Cutting a C₁₃H₁₃ radical with one hexagon into fragments: lower bounds in the Hubbard model

The molecule is C₁₃H₁₃, with the SMILES [CH2]C1=CC(=CC=C)C=C(C=C)C1=C. Its 13 carbons, numbered in that order, have one π orbital each, and the 13 bonds are 1–2–…–7, 8–9–10–11, 12–13, 2–12, 4–8 and 9–12. The Hamiltonian is H = −t Σ hᵢⱼ + U Σ nᵢ↑nᵢ↓, where hᵢⱼ = Σσ (c†ᵢσ cⱼσ + h.c.) hops along a bond. Here t = 1 and U = 3, so energies are in units of t.

We bound E₀, the lowest energy of this finite lattice model with 13 π electrons, using interacting pieces of at most six atoms.

Bounds are rounded outwards (lower ones down, upper ones up), unless marked “about”. Gaps and percentages come from the printed numbers.

From above, the best determinant found gives −7.553 and a matrix-product state of bond dimension 200 gives E₀ ≤ −8.733, with a hopping energy of −13.6. For a lower bound, put xᵢ = nᵢ − 1 and qᵢ = xᵢ²/2. Since Σxᵢ = 0, the on-site terms equal 3Σqᵢ. If H is cut into pieces, E₀ is at least the sum of their lowest eigenvalues, each taken over all electron numbers N and spins S (Anderson's bound).

Start with the bonds. Each term is shared equally among those of the 13 pieces that contain it. Like pieces share a row.

piece | how many | N, S | energy ≥
−h₁₂ + 3q₁ + q₂ | 2 | 2, 0 | −1.236068
−h₂₃ + q₂ + (3/2)q₃ | 6 | 2, 0 | −1.470382
−h₂,₁₂ + q₂ + q₁₂ | 2 | 2, 0 | −1.561553
−h₅₆ + (3/2)(q₅ + q₆) | 1 | 2, 0 | −1.386001
−h₆₇ + (3/2)q₆ + 3q₇ | 2 | 2, 0 | −1.169695

So E₀ ≥ −2×1.236068 − 6×1.470382 − 2×1.561553 − 1.386001 − 2×1.169695 = −18.142925. The pieces' ground states disagree: ⟨q₂⟩ is 0.138 in {1, 2} but 0.189 in {2, 12} (the trial state has 0.154). Moving a little of a term to the piece where it contributes the higher energy raises the sum.

The next table tunes the shares, then adds a free-electron piece that spans the whole graph (its minimum is −Σ|one-electron levels|), and then lets overlapping pieces trade terms Sᵢ·Sⱼ, xᵢxⱼ and longer hops that cancel in the sum. A piece that lies inside a larger one is dropped. A linking piece is a bond that those rings miss, with its neighbours if that makes at most six.

pieces | how many | atoms in each | equal | tuned | free piece | trades | gap/hopping energy | seconds
bonds | 13 | 2 | −18.143 | −18.019 | −13.242 | −13.242 | 33% | 3.1
stars (an atom and its neighbours) | 9 | 3–4 | −11.104 | −9.804 | −9.804 | −9.677 | 6.9% | 3.0
connected triples | 17 | 3 | −12.379 | −11.328 | −10.941 | −10.883 | 16% | 5.9
hexagons with linking pieces | 6 | 4–6 | −10.929 | −9.544 | −9.544 | −9.385 | 4.8% | 10
connected sets of four | 25 | 4 | −12.500 | −9.679 | −9.679 | −9.460 | 5.3% | 16
bonds with all their neighbours | 9 | 4–6 | −11.034 | −9.422 | −9.422 | −9.187 | 3.3% | 23

For the bonds with all their neighbours, the three steps remove 70%, 0% and 10% of the equal shares' gap. Without the free piece, the tuned bonds do worse than simply dropping U, which gives about −15.87.

Here is a whole certificate on the bonds with all their neighbours, with the shares from the column “tuned” rounded. Three pieces are left with no terms. A piece's slack is its mean in the trial state less its bound.

piece | copies | N, S | energy ≥ | slack
−0.8h₁₂ − 0.9h₂₃ − 0.4h₂,₁₂ − 0.2h₃₄ + 2.5q₁ + 2.4q₂ + 2.2q₃ − 0.2q₄ + 0.2q₁₂ | 1 | 4, 1 or 6, 1 | −1.601 | 0.146
−0.2(h₁₂ + h₂,₁₂ + h₁₂,₁₃) − 0.1(h₂₃ + h₉,₁₂) + 0.5q₁ + 0.7(q₂ + q₁₃) + 0.1q₃ + 0.8q₁₂ | 1 | 6, 0 | −0.503 | 0.034
−0.4h₂,₁₂ − 0.3h₈₉ − 0.2h₉,₁₀ − 0.6h₉,₁₂ − 0.8h₁₂,₁₃ − 0.1q₂ + 0.1q₈ + 1.5q₉ + 2q₁₂ + 2.3q₁₃ | 1 | 6, 0 | −1.682 | 0.100
−0.8h₃₄ − 0.7h₄₅ − h₄₈ − 0.3h₈₉ + 0.7q₃ + 3.5q₄ + 0.6q₅ + 2.4q₈ − 0.3q₉ | 1 | 5, 1/2 | −2.044 | 0.267
−0.3h₄₅ − (h₅₆ + h₆₇) − 0.3q₄ + 2.4q₅ + 3(q₆ + q₇) | 1 | 4, 0 | −1.774 | 0.097
−0.4h₈₉ − 0.8h₉,₁₀ − 0.3h₉,₁₂ − h₁₀,₁₁ + 0.5q₈ + 1.8q₉ + 3(q₁₀ + q₁₁) | 1 | 5, 1/2 | −1.870 | 0.096

So E₀ ≥ −1.601 − 0.503 − 1.682 − 2.044 − 1.774 − 1.870 = −9.474. The slacks add up to 0.740, which is this certificate's gap up to rounding, and 36% of that lies in the piece on {3, 4, 5, 8, 9}. The best entry in the table of all the cuts gives −9.187 ≤ E₀ ≤ −8.733.